The dipole moment μ_y of HSCu from energy bounds alone

HSCu lies in the yz plane, with z pointing from S to Cu and H on the +y side. It has S–H = 1.36 Å, S–Cu = 2.14 Å and ∠HSCu = 93°. Ĥ is the Coulomb Hamiltonian of 6 electrons (40 more are frozen) in 8 orbitals: 16a′² 17a′² 6a″² of Hartree–Fock (RHF) in def2-TZVP, and the span of their 5 most occupied MP2 natural virtuals. Its rounded integrals define a finite-basis problem, not the continuum one. Energies are in mEh, with totals counted from E(RHF) = −2037.078 Eh. The Fock levels are 16a′ −462 (57% on S), 17a′ −346 (80% on S), 6a″ −318 (98% on S), 18a′ 355, 19a′ 480, 7a″ 513, 20a′ 539 and 8a″ 592. Percentages are uncertified weights of orbitals on atoms and, below, of vectors in excitations i → a of the RHF determinant (only the largest are listed).

ψ is the lowest of 606 ¹A′ states (in Cs), and A is the dipole moment μ_y, Σqy over all charges q, about the centre of nuclear charge (in D). Operators are projected on these states. Enclose ⟨A⟩ in ψ from the concavity of the lowest energy of Ĥ + λA, using a sharp floor under the second level and these trial states, found anew at each λ in fixed orbitals: Ritz vectors in the Hartree–Fock determinant's Krylov spaces. Bounds are rounded outwards. Widths are taken from the printed bounds; other table entries, intermediate steps and diagnostics use unrounded values.

As exceptions, the worked example's bounds on ⟨A⟩, its δ, each λ* and ratios quoted in the text come from the printed numbers. The Ritz bound U is rounded up, and Temple's L down.

Shell by shell, RHF gives 2.2296 (frozen electrons) − 2×0.8473 (16a′) + 2×0.0180 (17a′) + 2×0.0245 (6a″) ≈ 0.620. A's spectrum lies between A₋ = −15.7 and A₊ = 14.3. With ψ as a trial state, the lowest ¹A′ level of Ĥ + λ(A − 0.6) obeys E₀(λ) ≤ E₀(0) + λ(⟨A⟩ − 0.6). So ⟨A⟩ is enclosed by a Ritz bound U ≥ E₀(0) and Temple's L = E − σ²/(β − E) ≤ E₀(±λ), where E and σ are a trial state's mean energy and spread. β is the second level (at λ = 0, 87% 17a′ → 18a′) rounded down, and is proved by an untimed Cholesky factorization after lifting the lowest state. λ is in mEh per D.

Krylov 4 (4 functions) has U = −75.896. At λ = 5, L = −76.5142 − 20.048²/(343 + 76.5142) ≈ −77.473, so ⟨A⟩ ≥ 0.6 + (−77.473 + 75.896)/5 ≈ 0.28. At λ = −5, L = −76.9423 − 20.716²/(348 + 76.9423) ≈ −77.953, so ⟨A⟩ ≤ 0.6 + (−75.896 + 77.953)/5 ≈ 1.02.
λ | E | σ | β | L | ⟨A⟩
−20 | −89.995 | 28.4 | 346 | −91.852 | ≤ 1.40
−10 | −79.647 | 22.8 | 349 | −80.864 | ≤ 1.10
−5 | −76.942 | 20.7 | 348 | −77.953 | ≤ 1.02
−2 | −76.116 | 19.9 | 347 | −77.050 | ≤ 1.18
−1 | −75.973 | 19.7 | 347 | −76.892 | ≤ 1.60
0 | −75.897 | 19.6 | 346 | −76.808 | –
1 | −75.887 | 19.5 | 346 | −76.794 | ≥ −0.30
2 | −75.944 | 19.6 | 345 | −76.854 | ≥ 0.12
5 | −76.514 | 20.0 | 343 | −77.473 | ≥ 0.28
10 | −78.800 | 22.1 | 338 | −79.977 | ≥ 0.19
20 | −88.418 | 29.4 | 324 | −90.519 | ≥ −0.14

Summed over excited states, the uncertified curvature −E₀″(0) is χ = 2×0.782²/669 (53% 16a′ → 20a′) + 2×3.51²/754 (30% 16a′ → 20a′) + 2×1.66²/763 (66% 6a″² → 18a′²) + 2×2.93²/766 (31% 16a′ → 19a′) + … ≈ 0.0677. If the uncertainty δ = U − L(0) = 0.912 and χ stayed constant, ±λ would give a width of 2δ/λ + χλ, which is least, 0.70, at λ* = √(1.824/0.0677) ≈ 5.2. Of the actual 0.74, rounding aside, about 47% comes from curvature, 41% from the errors of L and the rest from the error of U.

For each trial space, trying round λ in a range set by λ*, the excitation gap and A's spread, and with the width in units of 0.0242, the distance from RHF's 0.6201 to the uncertified true 0.6443:
trial | dimension | ms each | δ | λ* | best λ tried | lower | upper | width
RHF | 1 | <0.1 | 320 | 97 | ±50 | A₋ | 14 | 1200
Krylov 2 | 2 | 0.9 | 20 | 24 | ±20 | −1.6 | 2.6 | 170
Krylov 4 | 4 | 1 | 0.91 | 5.2 | ±5 | 0.28 | 1.02 | 31
Krylov 6 | 6 | 2 | 0.060 | 1.3 | ±1 | 0.55 | 0.74 | 7.9
Krylov 8 | 8 | 2 | 0.0030 | 0.30 | ±0.2 | 0.622 | 0.667 | 1.9

From Krylov 4 to Krylov 8, δ shrinks 300-fold and the width 16-fold. The RHF value, 0.6201, is first excluded by Krylov 8, and that proves that correlation in this space raises ⟨A⟩ by 0.001 to 0.047 D. ⟨A⟩ is positive, as Krylov 4 is the first to prove. Of the uncertified shift, 0.0242, changes of occupation (chiefly 16a′ −0.028, 17a′ −0.037, 6a″ −0.041, 18a′ +0.028 and 7a″ +0.022) supply −0.0197. The other 0.0439 is off-diagonal, A_pq times the density matrix, with its largest terms from 16a′–18a′ (2×2.47×0.0341 ≈ 0.17), 17a′–19a′ (2×2.00×(−0.0142) ≈ −0.057) and 6a″–8a″ (2×2.27×(−0.0121) ≈ −0.055).

Varying S–Cu, with new orbitals, Krylov 8 gives:
S–Cu | RHF value | β − U | δ | λ | lower | upper
1.90 Å | 0.652 | 418 | 0.0032 | ±0.2 | 0.637 | 0.684
2.14 Å | 0.62 | 422 | 0.0030 | ±0.2 | 0.622 | 0.667
2.40 Å | 0.602 | 416 | 0.0038 | ±0.5 | 0.613 | 0.663
2.60 Å | 0.595 | 402 | 0.0057 | ±0.5 | 0.603 | 0.660